Bound states of a network with four attractive vertices and two leads

The wires are AB, BH, CD, EH of length 1; AC, CE, CF, DG, GH of length 2. Half-infinite leads start at E and G. A continuous ψ has the energy ∫ψ′² + Σαψ(vertex)², with α = −2 at A, B, D and H; α = 0 at C, E, F and G. Count the levels λ = −κ² below the continuum, and bound them.

Bounds on λ and κ are rounded outwards (lower ones down, upper ones up), and for the supersolution κ coth κℓ is rounded down and κ/sinh κℓ up. Percentages and factors come from the printed bounds, and are rounded up.

For given vertex values, named after the vertices, the least energy is approached with ψ linear on the wires and nearly constant on the leads:

−A²/2 + 5C²/2 − D²/2 + 3E²/2 + F²/2 + G² + H²/2 − 2AB − AC − 2BH − 2CD − CE − CF − DG − 2EH − GH
= (1/2)(F − C)² − (1/2)(A + 2B + C)² + 2(B + C/2 − H/2)² − (1/2)(D + 2C + G)² + (3/2)(E − C/3 − 2H/3)² + (23/6)(C + 6G/23 + H/23)² + (57/46)(G − 25H/57)² − (52/57)H².

With three negative squares, there are exactly three negative levels.

Cutting every wire at its midpoint lowers all levels, and forcing ψ = 0 at a vertex's neighbours raises the lowest. Either way, each attractive vertex is left at the centre of a star, whose κ solves one equation.

vertex | cut star | pinned star
A, D | κ[tanh(κ/2) + tanh(κ)] = 2, κ ≤ 1.362 | κ[coth(κ) + coth(2κ)] = 2, κ ≥ 0.742
B | κ[2 tanh(κ/2)] = 2, κ ≤ 1.544 | unbound: Σ1/ℓ = 2 ≥ 2
H | κ[2 tanh(κ/2) + tanh(κ)] = 2, κ ≤ 1.107 | unbound: Σ1/ℓ = 5/2 ≥ 2

So −2.39 ≤ λ₁ ≤ −0.550.

For given vertex values, the least energy plus κ²∫ψ² is a quadratic form. Its matrix Q has the diagonal α + κ×(leads) + Σκ coth κℓ and the off-diagonals −κ/sinh κℓ. At κ = 1.3, (κ coth κℓ, κ/sinh κℓ) is (1.508, 0.766) for ℓ = 1; (1.314, 0.195) for ℓ = 2. Rounded down and applied to (21, 22, 2, 3, 2, 1, 1, 8), Q gives

A: 0.822×21 − 0.766×22 − 0.195×2 = 0.02
B: 1.016×22 − 0.766×(21 + 8) = 0.138
C: 5.450×2 − 0.195×(21 + 2 + 1) − 0.766×3 = 3.922
D: 0.822×3 − 0.766×2 − 0.195×1 = 0.739
E: 4.122×2 − 0.195×2 − 0.766×8 = 1.726
F: 1.314×1 − 0.195×2 = 0.924
G: 3.928×1 − 0.195×(3 + 8) = 1.783
H: 2.330×8 − 0.766×(22 + 2) − 0.195×1 = 0.061

Such a positive vector with no negative row (a supersolution) makes Q positive semidefinite, so λ₁ ≥ −1.69. In general Q has one negative pivot for each level below −κ². Take the pivots from A to H.

At κ = 1.294 they are 0.813, 0.285, 5.26, 0.701, 4.10, 1.30, 3.86, 0.031, and at 1.293 the negative one is H's −0.00080, so −1.6745 ≤ λ₁ ≤ −1.6718.
At κ = 0.91 they are 0.221, −2.94, 4.21, 0.040, 3.01, 0.833, 0.132, 1.03, and at 0.909 the negative ones are B's −3.0 and G's −0.015, so −0.8281 ≤ λ₂ ≤ −0.8262.
At κ = 0.486 they are −0.274, 3.53, 3.05, −0.577, 2.18, 0.619, 2.08, 0.0020, and at 0.485 the negative ones are A's −0.28, D's −0.58 and H's −0.00083, so −0.23620 ≤ λ₃ ≤ −0.23522.

Against those upper bounds, κ² of the deepest cut stars overstates the binding energies by at most 43%, a factor of 2.3 and a factor of 7.9, and the supersolution, with κ set just above the numerical ground state's, overstates the first by at most 1.1%.

With R the inverse of the zero-energy form's matrix, changing one α by −1/Rᵥᵥ makes that form singular, and a level passes through zero.

vertex | α | Rᵥᵥ | the count becomes
A | −2 | −57/52 | 2 for α ≥ −62/57 ≈ −1.09
B | −2 | 11/52 | 4 for α < −74/11 ≈ −6.73
C | 0 | 15/52 | 4 for α < −52/15 ≈ −3.47
D | −2 | −41/52 | 2 for α ≥ −30/41 ≈ −0.732
E | 0 | 15/52 | 4 for α < −52/15 ≈ −3.47
F | 0 | 119/52 | 4 for α < −52/119 ≈ −0.437
G | 0 | 31/52 | 4 for α < −52/31 ≈ −1.68
H | −2 | −57/52 | 2 for α ≥ −62/57 ≈ −1.09